Classical Heisenberg spins on the triangular lattice, with J₁, J₂ and J₃

The infinite triangular lattice consists of the integer points (x, y), with metric R² = x² + xy + y². Each site has a classical unit vector S in three dimensions, and H = Σ J Sᵢ·Sⱼ, counting each pair once, with couplings labelled by symmetry class.

class | R² | example | pairs per site
1 | 1 | (0,0) to (1,0) | 3
2 | 3 | (0,0) to (1,1) | 3
3 | 4 | (0,0) to (2,0) | 3

Bound the ground-state energy per site, E₀, for (J₁, J₂, J₃) = (−3, 1, 1), (6, 1, 1), (4, 2, −1) and (20, 15, 7).

Decimal bounds are rounded outwards (lower ones down, upper ones up). The field that saturates the spins is rounded up, and gaps come from the printed bounds.

The Luttinger–Tisza method relaxes |S| = 1 on every site to ⟨|S|²⟩ = 1 on average. The energy is then a quadratic form in Fourier modes, so E₀ ≥ min λ(k), where λ is Λ = ½ Σ J e^(ik·r), summed over the separations r. Here k·r = ux + vy.
Λ = J₁(cos u + cos(u−v) + cos v) + J₂(cos(2u−v) + cos(u+v) + cos(u−2v)) + J₃(cos 2u + cos(2u−2v) + cos 2v)

Symmetric points of the zone give:
k₁ = (0°, 0°): 3J₁ + 3J₂ + 3J₃
k₂ = (180°, 0°): 3J₃ − J₁ − J₂
k₃ = (−120°, 120°): (6J₂ − 3J₁ − 3J₃)/2

For (−3, 1, 1), in terms of each class's mean C = ⟨Sᵢ·Sⱼ⟩, the energy per site is E = −9C₁ + 3C₂ + 3C₃ ≥ −15. A squared sum of the spins a, b, c, … of a cluster is never negative, and averaging it over the cluster's symmetry images constrains these means. Brackets give the classes of its pairs. Elaborate squares can do better than simple ones, but are listed only where they match the best bound from λ.
On the centred triangle a (1,−1), b (−1,0), c (0,0), d (0,1) [ac, bc, cd in class 1; ab, ad, bd in 2], L₁ = ⟨|a + b − 2c + d|²⟩ = 7 − 12C₁ + 6C₂ ≥ 0.
On the sites of L₁, ⟨|a + b − c + d|²⟩ = 4 − 6C₁ + 6C₂, so L₂ = 2 − 3C₁ + 3C₂ ≥ 0.
On the 5-site cluster a (0,0), b (1,0), c (2,0), d (0,1), e (0,2) [ab, ad, bc, bd, de in 1; be, cd in 2; ac, ae, ce in 3], ⟨|2a − b + c − d + e|²⟩ = 8 − 10C₁ − 4C₂ + 10C₃, so L₃ = 4 − 5C₁ − 2C₂ + 5C₃ ≥ 0. So E + 61/10 = (3/10)L₁ + (4/5)L₂ + (3/5)L₃ ≥ 0.
In floating point, λ = −3, 5, 6 at the symmetric points. A numerical search suggests the line k = (2q, q). Along it, with t = cos q, λ = 8t⁴ + 8t³ − 10t² − 12t + 3, which is least at t = 3/4. The least found is −5.7188, at k = (82.8°, 41.4°). A grid of N steps along each reciprocal period misses at most B(2π/N)²/8, where B sums bounds on Λ's second derivatives in those phases. With B = 40, the grids N = 8, 64, 8192 (refined only where needed, in interval arithmetic) have the least λ = −5.6569, −5.7149, −5.7187, and so prove E₀ ≥ −8.8, −5.764, −5.7188.
Coplanar spins at azimuth k·r on the site at r, with k = (82.8°, 41.4°), all at polar angle 90° (as whenever none is given), have C = (0.54185, −0.04139, −0.23931) and E ≤ −5.7187. So −5.7188 ≤ E₀ ≤ −5.7187. Relative to the size of the upper bound, the gaps were 162% (bonds), 6.7% (squares) and 0.0017% (Luttinger–Tisza, all from the grid and rounding). The lower bound used only ⟨|S|²⟩ = 1, so it holds for every mode. The uniform mode has eigenvalue −3, so at magnetization M, E ≥ −5.7188 + 2.7188M², and a field h ≥ 5.44, which adds −hM, saturates the spins.

For (6, 1, 1), E = 18C₁ + 3C₂ + 3C₃ ≥ −24.
On (0,0), (2,0), (0,2) [all pairs in class 3], ⟨|a + b + c|²⟩ = 3 + 6C₃, so L₄ = 1 + 2C₃ ≥ 0.
On a (0,0), b (1,0), c (2,0), d (0,1), e (1,1) [ab, ad, bc, bd, be, ce, de in 1; ae, cd in 2; ac in 3], ⟨|a + 2b + c + d + e|²⟩ = 8 + 22C₁ + 4C₂ + 2C₃, so L₅ = 4 + 11C₁ + 2C₂ + C₃ ≥ 0. So E + 15/2 = (15/22)L₄ + (18/11)L₅ + (3/11)(1 − C₂) ≥ 0.
Here λ = 24, −4, −15/2 at the symmetric points. The least found is −15/2, at k₃.
Coplanar spins with k = (120°, −120°) have C = (−1/2, 1, −1/2) and E = −15/2. So E₀ = −15/2. The gaps were 220% (bonds) and 0 (squares).

For (4, 2, −1), E = 12C₁ + 6C₂ − 3C₃ ≥ −21.
On the rectangle a (0,−1), b (−1,0), c (1,0), d (0,1) [ab, cd in 1; ac, bd in 2; ad, bc in 3], ⟨|a + b − c − d|²⟩ = 4 + 4C₁ − 4C₂ − 4C₃, so L₆ = 1 + C₁ − C₂ − C₃ ≥ 0.
On the sites of L₁, ⟨|a + b + c + d|²⟩ = 4 + 6C₁ + 6C₂, so L₇ = 2 + 3C₁ + 3C₂ ≥ 0. So E + 9 = 3L₆ + 3L₇ ≥ 0.
Here λ = 15, −9, 3/2 at the symmetric points. The least found is −9, at k₂.
Collinear spins with k = (180°, 0°) have C = (−1/3, −1/3, 1) and E = −9. So E₀ = −9. The gaps were 133% (bonds) and 0 (squares).

For (20, 15, 7), E = 60C₁ + 45C₂ + 21C₃ ≥ −126.
On a (1,−1), b (0,0), c (1,0), d (2,0), e (0,1), f (1,1) [ab, ac, bc, be, cd, ce, cf, df, ef in 1; ad, ae, bf, de in 2; af, bd in 3], ⟨|a + b + c + d + e + f|²⟩ = 6 + 18C₁ + 8C₂ + 4C₃, so L₈ = 3 + 9C₁ + 4C₂ + 2C₃ ≥ 0.
On the regular hexagon a (1,0), b (2,0), c (0,1), d (2,1), e (0,2), f (1,2) [ab, ac, bd, ce, df, ef in 1; ad, ae, bc, bf, cf, de in 2; af, be, cd in 3], ⟨|a + b + c + d + e + f|²⟩ = 6 + 12C₁ + 12C₂ + 6C₃, so L₉ = 1 + 2C₁ + 2C₂ + C₃ ≥ 0. So E + 26 = L₇ + 3L₈ + 15L₉ ≥ 0.
Here λ = 126, −14, 9/2 at the symmetric points. A numerical search suggests the line k = (q, 0). Along it, with t = cos q, λ = 58t² + 70t − 2, which is least at t = −35/58, where it is −1341/58. The least found is −23.1207, at k = (127.1°, 0°). With B = 372, the grids N = 8, 64, 8192 have the least λ = −22.4975, −23.1063, −23.1207, and so prove E₀ ≥ −51.2, −23.56, −23.1208.
Coplanar spins with k = (127.1°, 0°) have C = (−0.068805, −0.492899, 0.151813) and E ≤ −23.1206. So −23.1208 ≤ E₀ ≤ −23.1206. The gaps were 445% (bonds), 12% (squares) and 0.00087% (Luttinger–Tisza, all from the grid and rounding).